Quantum energy of a crystal with the caesium chloride structure at T = 1/2

An infinite crystal has lattice vectors (2, 0, 0), (0, 2, 0) and (0, 0, 2), with A of mass 2 at (0, 0, 0) and B of mass 1 at (1, 1, 1). Each pair along a unit vector n has energy ½κ(n·(u − u′))² in its displacements, with κ = 2 at distance √3 and κ = 1 at distance 2. With ħ and Boltzmann's constant 1, bound W, the excess of the quantum over the classical mean energy per mode.

Bounds are rounded outwards (lower ones down, upper ones up), and the gaps between them come from the printed numbers.

W is the mean of g = T(y coth y − 1), y = √x, over the eigenvalues x = ω² of D, the matrix of force constants with each row divided by the mass of its site. As a sum of 2Tx/(x + ν²) over Matsubara frequencies ν, g(x) has derivatives of alternating sign. Since (a − b)² ≤ 2a² + 2b² for each spring, x is at most twice the highest ω² of one atom with the rest clamped, so x ≤ 44/3.

Site A has eight springs of 2 to mass 1 and six springs of 1 to mass 2, so its own block of D has eigenvalues 11/3, 11/3, 11/3 and it adds to tr D² 3×(11/3)² + 8×2 + 6×1/4 = 347/6.
Site B has eight springs of 2 to mass 2 and six springs of 1 to mass 1, so its own block of D has eigenvalues 22/3, 22/3, 22/3 and it adds to tr D² 3×(22/3)² + 8×2 + 6×1 = 550/3.

For k = 0, 1, …, the moments mₖ = ⟨xᵏ⟩ begin 1, 11/2, 1447/36, 4063/12, 1321537/432, 12407021/432. The means of (44/3 − x)xᵏ begin 55/6, 1457/36, 27101/108, 823727/432, 20926565/1296.

A Gauss, Radau or Lobatto rule replaces the spectrum by a few weighted nodes with the same moments up to order K, fixing none, one or both ends of x's range as nodes. The others are the roots of a polynomial that is orthogonal under the weight which vanishes at those ends. The rule integrates a Hermite interpolant of g, whose remainder has one sign, so rules with a node at 0 give lower bounds and the others upper bounds.
K = 1: Lobatto gives (5/8) g(0) + (3/8) g(44/3), so W ≥ 0.531.
   Gauss gives g(11/2), so W ≤ 0.695.
K = 2: Radau gives (358/1447) g(0) + 0.7526 g(1447/198), so W ≥ 0.650.
   Radau gives 0.8942 g(1457/330) + (358/3383) g(44/3) ≈ 0.521 + 0.150, so W ≤ 0.671.
K = 3: Lobatto gives 0.1799 g(0) + 0.77099128 g(6.2001830) + 0.049071337 g(44/3) ≈ 0 + 0.58768252 + 0.06951745, so W ≥ 0.6571.
   Gauss, from the roots of 12888x² − 152298x + 319613, gives 0.5642 g(2.729) + 0.43576 g(9.0884) ≈ 0.2195 + 0.4421, so W ≤ 0.6616.
K = 4: Radau, from the roots of x² − 13.040388x + 33.739603, gives 0.06556 g(0) + 0.56728 g(3.5582) + 0.367163 g(9.48217) ≈ 0 + 0.276577 + 0.384120, so W ≥ 0.66069.
   Radau, from the roots of x² − 11.0578x + 21.4469, gives 0.515997 g(2.5087) + 0.472928 g(8.549) + 0.0110747 g(44/3) ≈ 0.18656 + 0.45893 + 0.01569, so W ≤ 0.66118.

Gaps are relative to the last row's midpoint, W ≈ 0.661.
K | W ≥ | W ≤ | gap/W
5 | 0.66085 | 0.66097 | 0.018%
6 | 0.660929 | 0.660947 | 0.0027%
7 | 0.6609336 | 0.6609369 | 0.00050%
8 | 0.66093572 | 0.66093629 | 8.6×10⁻⁵%
These rules and 12 exact moments took 0.7 s. The Wigner–Kirkwood series begins 11/12 − 1447/3240 + 4063/11340 − 188791/583200 ≈ 0.5046. At K = 8, knowing only x ≤ 88/3 gives W ≤ 0.66093653, and having no ceiling W ≤ 0.66093689, which multiply the gap by 1.4 and 2.1.

Taking diagonal elements on B alone, with moments 1, 22/3, 550/9, 14596/27, 133994/27, 3789634/81, …, bounds its kinetic energy per coordinate: 0.67229208 ≤ ⟨p²/2m⟩ ≤ 0.67229234, where classically it is 1/4.